A Landau-level droplet of five bosons at L = 11 with Gaussian repulsion: bounds from smaller clusters

Five bosons in the plane are restricted to one Landau level, with orbitals of angular momentum 0, 1, 2, … and total angular momentum L = 11, which leaves 37 states. A pair of relative angular momentum m (even) has the energy V_m = (3/4)^m, as for a Gaussian potential in the lowest level. Bound the least interaction energy E.

Bounds are rounded outwards (lower ones down, upper ones up), the certificate's constant down, and the first term of each S(x) up. Gaps come from the printed numbers.

The energy is Σ V_m n_m, where n_m ≥ 0 is the mean number of pairs with that m, so conditions on the n_m bound it from below. The m of the 10 pairs sum to 5/2 times the part of L that isn't in the centre of mass, so Σ m n_m ≤ 5·11/2 = 27.5, a mean m ≤ 11/4. The optimum, on the convex hull of V_m, is n₂ = 6.25 and n₄ = 3.75, with V₂ = 9/16 and V₄ = 81/256, so E ≥ 6.25·(9/16) + 3.75·(81/256) → 4.70.

The guiding-centre structure factor at wave number √x is a mean square. Averaged over directions, that says S(x) = 2.5 exp(x/2) + Σ n_m L_m(x) ≥ 0, with Laguerre's L_m. With the first term rounded up, that optimum has S(1.2) ≈ 4.56 + 6.25·(−0.680) + 3.75·(−0.546) ≈ −1.7. Imposing it at 19 points up to x = 5 gives 4.88, at n₀ ≈ 0.974, n₂ ≈ 4.30 and n₄ ≈ 4.72 (rounded afterwards). The rounded certificate is V_m ≥ 0.8592 − 0.114 m + 0.139 L_m(1) for m = 0, 2, …, 10, so E ≥ 10·0.8592 − 0.114·27.5 − 0.139·4.13 ≥ 4.88.

Clusters give another bound. Let e_k(M) be the least energy of k particles with angular momentum M. Any k of the five have the same energy per pair as the whole, and a mean internal M ≤ 11(k − 1)/4, so the lower convex hull of e_k over all M ≤ 11 bounds that energy. Only M near the mean are listed, but the hull also takes in the others, bounded by diagonalization or by the hull for k − 1.
k = 3, mean M ≤ 11/2: for M = 1 to 10, e₃ ≥ 3, 2.3437, 2.0156, 1.9028, 1.6823, 1.3439, 1.3439, 1.166, 0.9005, 0.9005. The one internal state at M = 3 has (3 V₀ + 9 V₂)/4. The hull rests on M = 3 and 6, so E ≥ (10/3)·[(1/6)·2.0156 + (5/6)·1.3439] ≥ 4.85.
k = 4, mean M ≤ 33/4: for M = 4 to 11, e₄ ≥ 4.2499, 4.1953, 3.6659, 3.4028, 3.0797, 2.9514, 2.7458, 2.5475. The hull rests on M = 8 and 11, so E ≥ (10/6)·[(11/12)·3.0797 + (1/12)·2.5475] ≥ 5.05.

From above, the best single configuration, in the orbitals 1³ 4² (exponents are occupations), has n₀, n₂, …, n₁₀ ≈ 3.65, 2.41, 3.52, 0.16, 0.27, 0 and, from all its unrounded n_m, E ≤ 6.17. Diagonalization gives 2.17, 3.25, 3.41, 0.97, 0.19, 0.001 and E ≤ 5.28.
bound | largest matrix | E ≥ | gap/5.28 | time
pairs | 1 | 4.70 | 11% | –
pairs and S(x) | 1 | 4.88 | 7.6% | 2 ms
k = 3 | 14 | 4.85 | 8.1% | 10 ms
k = 4 | 27 | 5.05 | 4.4% | 10 ms

For L = 8 to 13, the best of these methods, rerun at each L, put E in [6.10, 6.13], [5.74, 5.85], [5.37, 5.44], [5.05, 5.28], [4.78, 4.95], [4.52, 4.68]. So it falls strictly on reaching L = 9, 10, 11, 12 and 13, where the lowest state can't be a centre-of-mass excitation.